Exact dimer ground states of a spin-1 chain with one dimer and a lone spin per cell

Each cell n ∈ ℤ has spins aₙ, bₙ and cₙ of length 1 (ħ = 1), in that order. With Tₙ = aₙ + bₙ,

H = D + λV, D = Σₙ 0.5 Tₙ², V = Σₙ [bₙ·Tₙ₊₁ + 2 cₙ·Tₙ₊₁].

Singlets on these dimers have energy 0. Bracket the range −λ₋ ≤ λ ≤ λ₊ in which no state is lower.

Bounds are rounded outwards (lower ones down, upper ones up), but values after ≈ are rounded to the nearest. Percentages come from the printed bounds.

If C is a spin, or a sum of spins, outside a dimer of total spin T, and has length at most ℓ, then −r T²/2 ≤ C·T ≤ ℓ T²/2, with r = 1 for ℓ = ½ and ℓ + 1 otherwise, the triplet being the worst case. H ≥ 0 as long as each dimer's term in D pays for its terms in λV.

For λ > 0, the terms of V, grouped by dimer, obey (bₙ₋₁ + cₙ₋₁)·Tₙ + cₙ₋₁·Tₙ ≥ −(3 + 2) Tₙ²/2, so λ₊ ≥ 1/5. H is also the sum of the translates of

0.5 T₂² + λ[b₁·T₂ + 2 c₁·T₂],

which on b₁…b₂ first turns negative at |λ| = 0.3333 for total spin 0, 0.2152 for 1, 0.5774 for 2 and 5.3423 for 3 (and no sooner for any other), so λ₊ ≥ 0.215.

Any state with ⟨λV⟩ < 0 wins once |λ| > ⟨D⟩/|⟨V⟩|. Trial states that gained little or nothing are left out. As a product state that repeats every two cells, couple b₁ + c₁ (spin 2) with a₂ to total spin 1, pointing down, so that, for example, ⟨b₁·a₂⟩ = −3/2, ⟨bᶻ₁⟩ = −3/4 and ⟨aᶻ₂⟩ = 1/2; likewise b₂ + c₂ with a₃, pointing up. Per cell this has ⟨D⟩ = 19/8 and ⟨V⟩ = −99/16, so λ₊ ≤ 38/99 ≈ 0.3838. The best state of a finite run, with singlets and unpolarized lone spins elsewhere, gives λ₊ ≤ 1/4 on c₁a₂b₂ (total spin 0), 0.2367 on a₁…b₂ (0), 0.2339 on c₁…b₃ (1) and 0.2323 on a₁…b₃ (0). Matrix-product states of bond dimension χ give λ₊ ≤ 0.9907/4.2821 ≤ 0.2314 (χ = 4), 0.9425/4.1124 ≤ 0.2292 (χ = 8) and 0.9118/3.9978 ≤ 0.2281 (χ = 16). Sharing each term among its copies in a cluster, equally or optimally, gives these lower bounds on λ₊:

best cluster tried of each length | equal shares | optimized | short of 0.2281 by | time
b₁…b₂ | 0.215 | 0.215 | 5.7% | 0.03 s
b₁…c₂ | 0.215 | 0.215 | 5.7% | 0.03 s
c₁…b₃ | 0.202 | 0.216 | 5.3% | 0.1 s
b₁…b₃ | 0.215 | 0.2228 | 2.3% | 0.4 s
b₁…c₃ | 0.215 | 0.2228 | 2.3% | 2 s

So 0.2228 ≤ λ₊ ≤ 0.2281. The lower bound comes from the row b₁…b₃, and the upper from the state with χ = 16, by separate certificates that are not printed.

For λ < 0, the terms of −V, grouped by dimer, obey −(bₙ₋₁ + cₙ₋₁)·Tₙ − cₙ₋₁·Tₙ ≥ −(2 + 1) Tₙ²/2, so λ₋ ≥ 1/3.

As a product state that repeats every cell, point a₁, b₁, c₁ up. Per cell this has ⟨D⟩ = 3 and ⟨V⟩ = 6, so λ₋ ≤ 1/2. Finite runs give λ₋ ≤ 0.4222 on a₁…b₂ (total spin 2), 0.3815 on c₁…b₃ (3) and 0.3712 on a₁…b₃ (3). Matrix-product states give λ₋ ≤ 0.7573/2.1236 ≤ 0.3567 (χ = 8), 0.6672/1.8792 ≤ 0.3551 (χ = 16) and 0.6391/1.8022 ≤ 0.3547 (χ = 32). Clusters give these lower bounds on λ₋:

best cluster tried of each length | equal shares | optimized | short of 0.3547 by | time
b₁…b₂ | 0.333 | 0.333 | 6.1% | 0.02 s
b₁…c₂ | 0.333 | 0.333 | 6.1% | 0.03 s
c₁…b₃ | 0.304 | 0.343 | 3.3% | 0.08 s
b₁…b₃ | 0.333 | 0.344 | 3.0% | 0.4 s
a₁…b₃ | 0.247 | 0.344 | 3.0% | 5 s

So 0.344 ≤ λ₋ ≤ 0.3547. The lower bound comes from the row b₁…b₃, and the upper from the state with χ = 32, by separate certificates that are not printed.